Sums of squares for the gap of a qutrit chain with a matrix-product ground state

On an infinite chain with the states |0⟩, |1⟩, |2⟩, Ω has amplitudes ⋯A(s₁)A(s₂)⋯, where
A(0) = [[1,0,0], [0,−1,0], [0,0,2]]
A(1) = [[0,0,0], [1,0,0], [0,1,0]]
A(2) = [[0,1,0], [0,0,2], [0,0,0]]
In H = Σhᵢ, each h projects 3 adjacent sites on the kernel of their density matrix in Ω. Bound the bulk gap Δ.

All bounds are rounded outwards (lower ones down, upper ones up). The percentage width comes from the printed bounds, as does the percentage after “at least”, which is rounded down.

The entries of A(s₁)A(s₂)A(s₃) give the 3-site states that occur in Ω:
(1,1): |000⟩ + |021⟩ − |201⟩ + |210⟩
(1,2): |002⟩ − |020⟩ + |200⟩ + |212⟩ + 2|221⟩
(1,3): 2|022⟩ − 2|202⟩ + 4|220⟩
(2,1): |001⟩ − |010⟩ + |100⟩ + |121⟩ + 2|211⟩
(2,2): −|000⟩ − |012⟩ − 2|021⟩ + |102⟩ − |120⟩ + 4|201⟩ − 2|210⟩
(2,3): 2|002⟩ − 4|020⟩ + 2|122⟩ + 8|200⟩ + 4|212⟩
(3,1): 2|011⟩ − |101⟩ + |110⟩
(3,2): 4|001⟩ − 2|010⟩ + |100⟩ + |112⟩ + 2|121⟩
(3,3): 8|000⟩ + 4|012⟩ − 2|102⟩ + 4|120⟩
They span 9 of 27 dimensions. Products of length 2 span all 3×3 matrices and 3 sites have exactly 9 zero-energy states. So on any longer stretch those differ only by their end indices, and Ω is the infinite chain's only one. The range of h, split into the parts P that it does not mix, is the orthogonal complement, spanned by these vectors:
P₁: |111⟩
P₂: |222⟩
P₃: |012⟩ − |120⟩; |021⟩ − |210⟩; |000⟩ − 2|012⟩ − |021⟩ − 2|102⟩ − |120⟩ − |201⟩ − |210⟩; |000⟩ − |012⟩ − 2|021⟩ + 2|102⟩ − 2|201⟩ − |210⟩
P₄: |010⟩ + |121⟩; |010⟩ + |100⟩ + |112⟩; |001⟩ + |010⟩ + |100⟩ − |112⟩ − |121⟩; |001⟩ + |010⟩ − |100⟩ + |112⟩ − |121⟩ + |211⟩
P₅: |020⟩ + |212⟩; |002⟩ + |020⟩ + |122⟩; |002⟩ + |020⟩ − |122⟩ + |200⟩ − |212⟩; |002⟩ − |020⟩ − |122⟩ − |200⟩ + |212⟩ − |221⟩
P₆: |101⟩ + |110⟩; |011⟩ + |101⟩ − |110⟩
P₇: |022⟩ + |202⟩; |022⟩ − |202⟩ − |220⟩

The transfer map E(X) = ΣA(s)XA(s)ᵀ is [[1,1,0], [1,1,4], [0,1,4]] on X₁₁,X₂₂,X₃₃, [[−1,2], [1,−2]] on X₁₂,X₂₃ (likewise transposed) and 2 on X₁₃ (likewise transposed). From (x + 3)²x²(x − 2)²(x³ − 6x² + 4x + 4) = 0 its top eigenvalue is λ = 5.051, with left eigenvector L = diag(1, 4.051, 15.41) and right R = diag(1, 4.051, 3.853). The next in modulus is −3, so the correlation length is 1.92.

One site has density matrix [[0.6572,0,0], [0,0.1714,0], [0,0,0.1714]]. A single mode Σₓe^(ikx)(Oₓ − ⟨O⟩)Ω is orthogonal to Ω, so Δ is at most its energy f/S, where f and S are the Fourier sums over all x of ⟨O₀†HOₓ⟩ and of the connected Cₓ = ⟨O₀†Oₓ⟩. Cₓ and S come from unrounded values. Leaving out each O that repeats a bound:
O | ⟨O⟩ | C₀, C₁, C₂ | f | k | S | Δ ≤
|0⟩⟨0| | 0.657 | 0.225, 0.0618, 0.00507 | 0.404 + 0.0518 cos k − 0.0645 cos 2k | 0 | 0.367 | 1.07
|0⟩⟨1| | 0 | 0.171, −0.0658, 0.0321 | 0.271 − 0.0494 cos k − 0.0184 cos 2k | π | 0.461 | 0.656
|1⟩⟨0| | 0 | 0.657, −0.0658, 0.0321 | 1.1352 + 0.49740 cos k − 0.22396 cos 2k | π | 0.94674 | 0.438
|1⟩⟨2| | 0 | 0.171, 0.0167, 0.00663 | 0.3201 − 0.07765 cos k − 0.03497 cos 2k | 0 | 0.2268 | 0.915
Optimizing a plane wave of one tensor B that replaces the A's on 1, 2, 3, 4 sites (18, 54, 162, 486 parameters, 1 s) gives Δ ≤ 0.374, 0.371, 0.365, 0.364 at k = π.

A short certificate, checked exactly, is M = 0.2{h₁,h₂} + 0.6{h₂,h₃} + 0.2{h₃,h₄} + 0.5{h₁,h₃} + 0.5{h₂,h₄} + {h₁,h₄} + ΣᵢΣ_P aᵢ(P) Pᵢ ≥ 0, where h = ΣP:
P | a₁, a₂, a₃, a₄ | 1 − Σa
P₁ | 0, 0.2, 0.4, 0.23 | 0.17
P₂ | 0.2, 0.4, 0.2, 0.03 | 0.17
P₃ | 0.25, 0.15, 0.17, 0.26 | 0.17
P₄ | 0.17, 0.32, 0.21, 0.13 | 0.17
P₅ | 0.13, 0.21, 0.32, 0.17 | 0.17
P₆ | −0.1, −0.2, 0.9, 0.23 | 0.17
P₇ | 0.2, 0.9, −0.2, −0.07 | 0.17
The anticommutators have total weight 1 at each distance up to 3, as in H², and farther terms commute and have products ≥ 0. So the translates of M add up to at most H² − 0.17H, and Δ ≥ 0.17.

Lower bounds. Let εₘ be the least nonzero level of m consecutive terms with open ends. Terms more than 2 apart commute, so their products are ≥ 0, and ‖h‖ ≤ 1. Squaring the block and adding its translates, as Knabe did, then gives Δ ≥ (mεₘ − 2²)/(m − 2), which no length below makes positive. More flexibly, a semidefinite program makes Σᵢⱼhᵢhⱼ/(m − |i − j|) − γΣhᵢ/m + Y⊗1 − 1⊗Y ≥ 0 on the block, where Y acts on the excited states of m − 1 terms, within each class of strings that they connect. Over all translates Y cancels and only distant products are missing, so H² ≥ γH and Δ ≥ γ.
m | largest matrix | εₘ ≥ | unknowns in Y | γ | seconds
3 | 51 | 0.2627 | 458 | 0.0411 | 0.2
4 | 141 | 0.3042 | 4210 | 0.344 | 14
5 | 393 | 0.3362 | – | not run | 0.3

What mattered at m = 3. Each version of that inequality is limited by a worst block state (uncertified), whose products at distance 0, 1, … add up to about the best γ, in units of its energy.
version | % of its energy in the leading parts of h | products by distance | γ
Y = 0 | P₃: 42, P₄: 26, P₅: 26, P₆: 3, the rest: 3 | 1.000, −0.640, −0.889 | none
full | P₃: 36, P₄: 30, P₅: 30, P₆: 2, the rest: 2 | 1.0000, −0.3450, −0.6139 | 0.0411
The best trial state puts 1.0, 1.0, 13.0, 39.0, 39.0, 3.5, 3.5% of its energy in P₁, P₂, P₃, P₄, P₅, P₆, P₇ (averaged over 2 degenerate ones).

So 0.344 ≤ Δ ≤ 0.364, a width of 5.5% of the upper bound. The level ε₅ ≤ 0.3363, with 18, 19, 26, 19, 18% of its energy on successive terms, lies at least 2.2% below Δ: the ends put it inside the bulk gap. A ring of 9 sites has gap 0.508 (uncertified), but these bounds are for the infinite chain.